Weighted cluster bounds for the extended Hubbard model on the triangular tube at n = 11/9

Spin-½ electrons move on an infinite one-dimensional lattice with sites A, B and C in each cell. Each cell's bonds, with the far end's cell offset in brackets, are of two types:
  α (legs): A–A(1), B–B(1), C–C(1), with t = 1, V = 1
  β (rungs): A–B, A–C, B–C, with t = 0.7, V = 0.7
Each site has four bonds.

  H = Σ_bonds [−t T_ij + V n_i n_j] + Σ_sites U d_i,

with T_ij = Σ_σ (c†_iσ c_jσ + h.c.), n_i = n_i↑ + n_i↓ and d_i = n_i↑ n_i↓. Here U = 12. There are n = 11/9 electrons per site, or 11/3 per cell, and e is the ground-state energy per site. How well do clusters of 2 to 8 sites bound e from below?

Bounds are rounded outwards (lower ones down, upper ones up), and levels are rounded down unless marked “about”. Unless stated otherwise, gaps and percentages come from the printed numbers.

Single bonds. Sharing each site's terms equally among its bonds writes H − μ Σ n_i, with μ = 14.8, as a sum of two-site operators h.
  α, 3 per cell: h = −T_12 + n_1 n_2 + 3(d_1 + d_2) − 3.7(n_1 + n_2). Its covalent and even ionic singlets form [[−6.4, −2], [−2, −4.4]]. With N = 0 to 4 electrons the lowest levels are 0, −4.7, −5.4 − √5 ≥ −7.6361, −7.1 and −4.8.
  β, 3 per cell: h = −0.7 T_12 + 0.7 n_1 n_2 + 3(d_1 + d_2) − 3.7(n_1 + n_2). Its covalent and even ionic singlets form [[−6.7, −1.4], [−1.4, −4.4]]. The levels are 0, −4.4, −5.55 − 0.05√1313 ≥ −7.3618, −7.4 and −6.
A cell has ⟨Σ n_i⟩ = 11/3, so e ≥ [3 × (−7.6361) + 3 × (−7.4) + 14.8 × 11/3]/3 ≥ 3.0527.

Upper bounds come from trial states. Uncorrelated sites, filled at random so as to minimize just the on-site terms, have energy 4217/810. A Hartree–Fock state in a tripled cell (local spins up to 0.40, a net spin of 0.17 per site, densities that differ by up to 0.14 on equivalent sites) gives e ≤ 4.6146. Matrix-product states of bond dimension 16, 40 and 100 give e ≤ 4.5345, 4.4787 and 4.4598. A gap is the distance from a lower bound to 4.4598, relative to the energy 4217/810 − 4.4598 ≈ 0.7464 gained over the uncorrelated sites.

Anderson's clusters. Averaging a ground state over the lattice's symmetries keeps its energy and gives equivalent terms equal means. All sites are equivalent. So if a cluster operator h has the same total coefficient, for each type of term, as one cell of H − μ Σ n_i, then 3e − (11/3)μ = ⟨h⟩, which is at least the lowest level λ of h over all sectors of particle number and Sᶻ. Each bound has its own best μ, and a cluster's means refer to a mixture of the lowest states of h with the right density. The table gives the lower bound on e when each total is shared equally, and when the shares are optimized. Sites are named by position, so B1 is site B of cell 1.
row | sites | shape | bonds | largest sector | equal weights | optimized | gap | seconds
(a) | A0 B0 A1 | path | 1α 1β | 9 | 3.3607 | 3.6370 | 110% | <0.1
(b) | A0 B0 A1 B1 | 4-ring | 2α 2β | 36 | 3.9985 | 3.9985 | 62% | <0.1
(c) | A0 B0 C0 A1 | triangle, one dangling site | 1α 3β | 36 | 3.2188 | 3.8350 | 84% | <0.1
(d) | A0 B0 C0 A1 B1 | triangle, 4-ring | 2α 4β | 100 | 3.7450 | 4.0197 | 59% | 0.2
(e) | A0 A1 B1 C1 A2 | triangle, two dangling sites | 2α 3β | 100 | 3.7048 | 4.1336 | 44% | 0.1
(f) | A0 B0 C0 A1 B1 C1 | two triangles, three 4-rings | 3α 6β | 400 | 4.0689 | 4.0689 | 52% | 0.2
(g) | A0 B0 A1 B1 C1 A2 | triangle, 4-ring, one dangling site | 3α 4β | 400 | 3.9116 | 4.1860 | 37% | 0.7
(h) | A0 B0 C0 A1 B1 C1 A2 | two triangles, three 4-rings, one dangling site | 4α 6β | 1225 | 4.0895 | 4.2288 | 31% | 2
(i) | A0 B0 A1 B1 C1 A2 B2 | triangle, two 4-rings | 4α 5β | 1225 | 4.0271 | 4.2514 | 28% | 1
(j) | A0 B0 C0 A1 B1 C1 A2 B2 | two triangles, four 4-rings | 5α 7β | 4900 | 4.1795 | 4.2763 | 25% | 9
With equal weights (c), (d), (e), (g) and (i) each lose to some smaller cluster. Optimized, (g) with 6 sites beats every equal-weight row. At equal size, optimized (e) beats (d), (g) beats (f) and (i) beats (h) despite having fewer bonds.

Number the sites as listed, from 1. Row (a) has bonds α 13, β 12. Its optimized weights, at μ = 13.8, round to
  h = −3 T_13 − 2.1 T_12 + 19.53 d_1 + 5.97 d_2 + 10.5 d_3 + 3 n_1 n_3 + 2.1 n_1 n_2 − 22.51 n_1 − 6.7 n_2 − 12.19 n_3.
With 0, 1, 2, … electrons the lowest levels are about 0.00, −23.56, −35.14, −39.690, −39.688, −36.03, −26.40. The proved minimum gives e ≥ [−39.6900 + 13.8 × 11/3]/3 ≥ 3.6366. A separate certificate, not shown, has less rounded coefficients, and its own minimum over all particle numbers gives 3.6370.

Row (e) has bonds α 12 25, β 23 24 34. Its optimized weights, at μ = 14.63, round to
  h = −3(T_12 + T_25)/2 − 1.8(T_23 + T_24)/2 − 0.3 T_34 + 10.82(d_1 + d_5)/2 + 22.03 d_2 + 3.15(d_3 + d_4)/2 + 3(n_1 n_2 + n_2 n_5)/2 + 2.57(n_2 n_3 + n_2 n_4)/2 − 0.47 n_3 n_4 − 13.5(n_1 + n_5)/2 − 25.52 n_2 − 4.87(n_3 + n_4)/2.
The levels are about 0.00, −25.83, −33.54, −38.03, −39.93, −40.88, −41.242, −41.246, −41.245, −39.89, −31.38. The proved minimum gives e ≥ [−41.2456 + 14.63 × 11/3]/3 ≥ 4.1325. A separate certificate with less rounded coefficients gives 4.1336.

Row (g) has bonds α 13 24 36, β 12 34 35 45. Its optimized weights, at μ = 14.38, round to
  h = −1.38 T_13 − 0.42 T_24 − 1.2 T_36 − 0.52 T_12 − 1.04 T_34 − 0.45 T_35 − 0.09 T_45 + 6.86 d_1 + 2.96 d_2 + 16.65 d_3 + 4.25 d_4 + 1.06 d_5 + 4.22 d_6 + 1.47 n_1 n_3 + 0.69 n_2 n_4 + 0.84 n_3 n_6 − 0.08 n_1 n_2 + 0.83 n_3 n_4 + 1.07 n_3 n_5 + 0.28 n_4 n_5 − 7.52 n_1 − 3.29 n_2 − 19.25 n_3 − 5.79 n_4 − 2.51 n_5 − 4.78 n_6.
The levels are about 0.00, −19.60, −27.08, −31.91, −35.92, −38.73, −39.83, −40.170, −40.166, −39.78, −38.91, −36.64, −29.88. The proved minimum gives e ≥ [−40.1698 + 14.38 × 11/3]/3 ≥ 4.1856. A separate certificate with less rounded coefficients gives 4.1860.

Row (i) has bonds α 13 24 36 47, β 12 34 35 45 67. In its certificate, at μ = 14.29, h is the sum over rows of the coefficient times the average of the operators.
operators | equal share | mean at equal shares (uncertified) | optimized coefficient, rounded
T_ij on β bonds, total −2.1:
  T_12, T_67 | 2/5 | 0.60 | −0.75
  T_34 | 1/5 | 0.12 | −1.04
  T_35, T_45 | 2/5 | 0.72 | −0.31
d_i, total 36:
  d_1, d_2, d_6, d_7 | 4/7 | 0.27 | 15.15
  d_3, d_4 | 2/7 | 0.11 | 19.99
  d_5 | 1/7 | 0.59 | 0.86
n_i n_j on β bonds, total 2.1:
  n_1 n_2, n_6 n_7 | 2/5 | 1.50 | −0.02
  n_3 n_4 | 1/5 | 0.97 | 0.84
  n_3 n_5, n_4 n_5 | 2/5 | 1.51 | 1.28
n_i, total −42.87:
  n_1, n_2, n_6, n_7 | 4/7 | 1.25 | −16.56
  n_3, n_4 | 2/7 | 0.99 | −24.11
  n_5 | 1/7 | 1.59 | −2.2
The terms that leave no choice add −3(T_13 + T_24 + T_36 + T_47)/4 + 3(n_1 n_3 + n_2 n_4 + n_3 n_6 + n_4 n_7)/4.
The levels are about 0.00, −13.23, −24.05, −28.34, −32.10, −35.54, −38.52, −39.36, −39.642, −39.643, −39.31, −38.62, −37.79, −34.58, −29.34. The proved minimum gives e ≥ [−39.6431 + 14.29 × 11/3]/3 ≥ 4.2511. A separate certificate with less rounded coefficients gives 4.2514. Equal weights let ⟨n_5⟩ exceed ⟨n_3⟩ by 0.60, and the optimum brings both to about 1.22.

Reweighting (i) gains 0.2243, or 52% of its gap at equal weights. By the unrounded bounds of separate runs, reweighting only n_i gives 55% of that gain, only n_i n_j gives 47%, only d_i gives 41% and only T_ij gives 22%. Reweighting all but n_i gives 72%, all but n_i n_j gives 99%, all but d_i gives 68% and all but T_ij gives 77%.

The gap 0.2084 of (i) splits among the terms of H by the difference of their uncertified means:
term | coefficient per site | mean in the bound | in the best trial state | part of the gap
T_ij on α bonds | −1 | 0.79473 | 0.59762 | 0.1971
T_ij on β bonds | −0.7 | 0.49098 | 0.37332 | 0.0824
d_i | 12 | 0.24495 | 0.23675 | −0.0984
n_i n_j on α bonds | 1 | 1.43064 | 1.45326 | 0.0226
n_i n_j on β bonds | 0.7 | 1.45678 | 1.46352 | 0.0047

Result: 4.2763 ≤ e ≤ 4.4598, a gap of 25%. The lower bound comes from row (j), by a separate certificate that is not shown. The best mean-field energy found, 4.6146, is too high by 0.1548 to 0.3383.